Building the Kantorovich potential of four atoms on 12 sites of a honeycomb lattice

A finite lattice model has four atoms, at most one per site. Along two unit vectors at 60°, the sites are A (3,0), B (4,0), C (1,1), D (2,1), E (4,1), F (2,2), G (3,2), H (0,3), J (1,3), K (3,3), L (2,4), M (0,5):

     A B
  C D   E
     F G
  H J   K
       L
    M

The soft-core pair energy 100/(1 + r⁶/8) is rounded to w = 89, 23, 11, 2, 1, 0, 0, 0, 0, 0 at squared distances r² = 1, 3, 4, 7, 9, 12, 13, 16, 19, 21. The mean occupations are ρ = A 0.2, B 0.2, C 0.2, D 0.4, E 0.2, F 0.8, G 0.6, H 0.2, J 0.6, K 0.2, L 0.2, M 0.2. A plan is a mixture of configurations (lists of occupied sites) with these means, and V is the least mean repulsion of any plan. No quantum state with these occupations has less.

The pair energies are
   B  C  D  E  F  G  H  J  K  L  M
A 89 23 89 23 23 11  1  2  1  0  0
B     2 23 89 11 23  0  1  2  0  0
C       89  1 23  2 23 11  0  0  0
D          11 89 23 11 23  2  1  0
E             23 89  0  2 23  2  0
F                89 23 89 23 11  2
G                    2 23 89 23  1
H                      89  1  2 11
J                         11 23 23
K                            89  2
L                               23

Given any potential u on the sites, call a configuration's repulsion minus its sum of u its net energy. If c is the lowest of the 495 net energies, averaging gives V ≥ c + Σ u_i ρ_i. Start from the potential of ρ less the one unit of charge nearest the site (its own first), rounded: u = A 31, B 24, C 27, D 91, E 34, F 152, G 107, H 27, J 91, K 32, L 28, M 5. The lowest are DGJL, DGJM, with c = 116 − 91 − 107 − 91 − 28 = −201, so V ≥ −201 + 318.4 = 117.4.

If every lowest configuration has at most k atoms in a set S, but ρ(S) > k, raising u on S by δ gains δ(ρ(S) − k), until a fuller configuration ties. Each step scans many sets for an S with a large gain. It lists the configurations that are lowest, then one that ties with them soonest and its present net energy.
1. S = EFGK has ρ = 1.8 but gets 1 from DGJL, DGJM. CEFL has 2 there, at 60 − 27 − 34 − 152 − 28 = −181, so δ = 20. Now u = (31, 24, 27, 91, 54, 172, 127, 27, 91, 52, 28, 5), c = −221, V ≥ 133.4.
2. S = FJ has ρ = 1.4 but gets 1 from CEFL, DGJL, DGJM. BFJK has 2 there, at 137 − 24 − 172 − 91 − 52 = −202, so δ = 19. Now u = (31, 24, 27, 91, 54, 191, 127, 27, 110, 52, 28, 5), c = −240, V ≥ 141.
3. S = AFG has ρ = 1.6 but gets 1 from BFJK, CEFL, DGJL, DGJM. AFJK has 2 there, at 149 − 31 − 191 − 110 − 52 = −235, so δ = 5. Now u = (36, 24, 27, 91, 54, 196, 132, 27, 110, 52, 28, 5), c = −245, V ≥ 144.
4. S = DF has ρ = 1.2 but gets 1 from AFJK, BFJK, CEFL, DGJL, DGJM. DEFL has 2 there, at 137 − 91 − 54 − 196 − 28 = −232, so δ = 13. Now u = (36, 24, 27, 104, 54, 209, 132, 27, 110, 52, 28, 5), c = −258, V ≥ 146.6.
5. S = CDFHJ has ρ = 2.2 but gets 2 from AFJK, BFJK, CEFL, DEFL, DGJL, DGJM. CEFJ has 3 there, at 149 − 27 − 54 − 209 − 110 = −251, so δ = 7. Now u = (36, 24, 34, 111, 54, 216, 132, 34, 117, 52, 28, 5), c = −272, V ≥ 148.
6. S = FG has ρ = 1.4 but gets 1 from AFJK, BFJK, CEFJ, CEFL, DEFL, DGJL, DGJM. CFGM has 2 there, at 117 − 34 − 216 − 132 − 5 = −270, so δ = 2. Now u = (36, 24, 34, 111, 54, 218, 134, 34, 117, 52, 28, 5), c = −274, V ≥ 148.8.
7. S = H has ρ = 0.2 but gets none from AFJK, BFJK, CEFJ, CEFL, CFGM, DEFL, DGJL, DGJM. AFGH has 1 there, at 149 − 36 − 218 − 134 − 34 = −273, so δ = 1. Now u = (36, 24, 34, 111, 54, 218, 134, 35, 117, 52, 28, 5), c = −274, V ≥ 149.

No set is short now, yet the lowest configurations still can't be mixed into ρ. Maximizing over all potentials at once, a linear program, gives u = (37, 25, 38.5, 123.5, 37, 231, 125, 35.5, 122, 38.5, 25, 2), c = −279.5 and V ≥ 150.6. Its lowest configurations do yield a plan, which attains that bound:
probability | configuration | repulsion | sum of u
0.2 | AFGH | 23 + 11 + 1 + 89 + 23 + 2 = 149 | 428.5
0.2 | BFJK | 11 + 1 + 2 + 89 + 23 + 11 = 137 | 416.5
0.2 | CFGJ | 23 + 2 + 11 + 89 + 89 + 23 = 237 | 516.5
0.2 | DEFL | 11 + 89 + 1 + 23 + 2 + 11 = 137 | 416.5
0.2 | DGJM | 23 + 23 + 0 + 23 + 1 + 23 = 93 | 372.5
Hence V = 0.2·149 + 0.2·137 + 0.2·237 + 0.2·137 + 0.2·93 = 150.6, which is 87.48 below the mean field, Σ_{i<j} w_ij ρ_i ρ_j = 238.08. Relative to that 87.48, the gap was 38% initially, 11% after step 2, 4.6% after step 4, 2.1% after step 6 and 1.8% after step 7.

Other starting points would have given:
trial potential | u, rounded | lowest | V ≥ | gap
zero | 0, 0, 0, 0, 0, 0, 0, 0, 0, 0, 0, 0 | BCKM | 6 | 165%
the Hartree potential Σ_{j≠i} w_ij ρ_j | 89, 69, 72, 144, 105, 170, 142, 85, 127, 103, 60, 23 | DEJK | 69.2 | 93%
the Fermi–Amaldi potential, 3/4 of Σ_{j≠i} w_ij ρ_j | 67, 52, 54, 108, 79, 128, 107, 64, 95, 77, 45, 17 | DEJK | 70.8 | 91%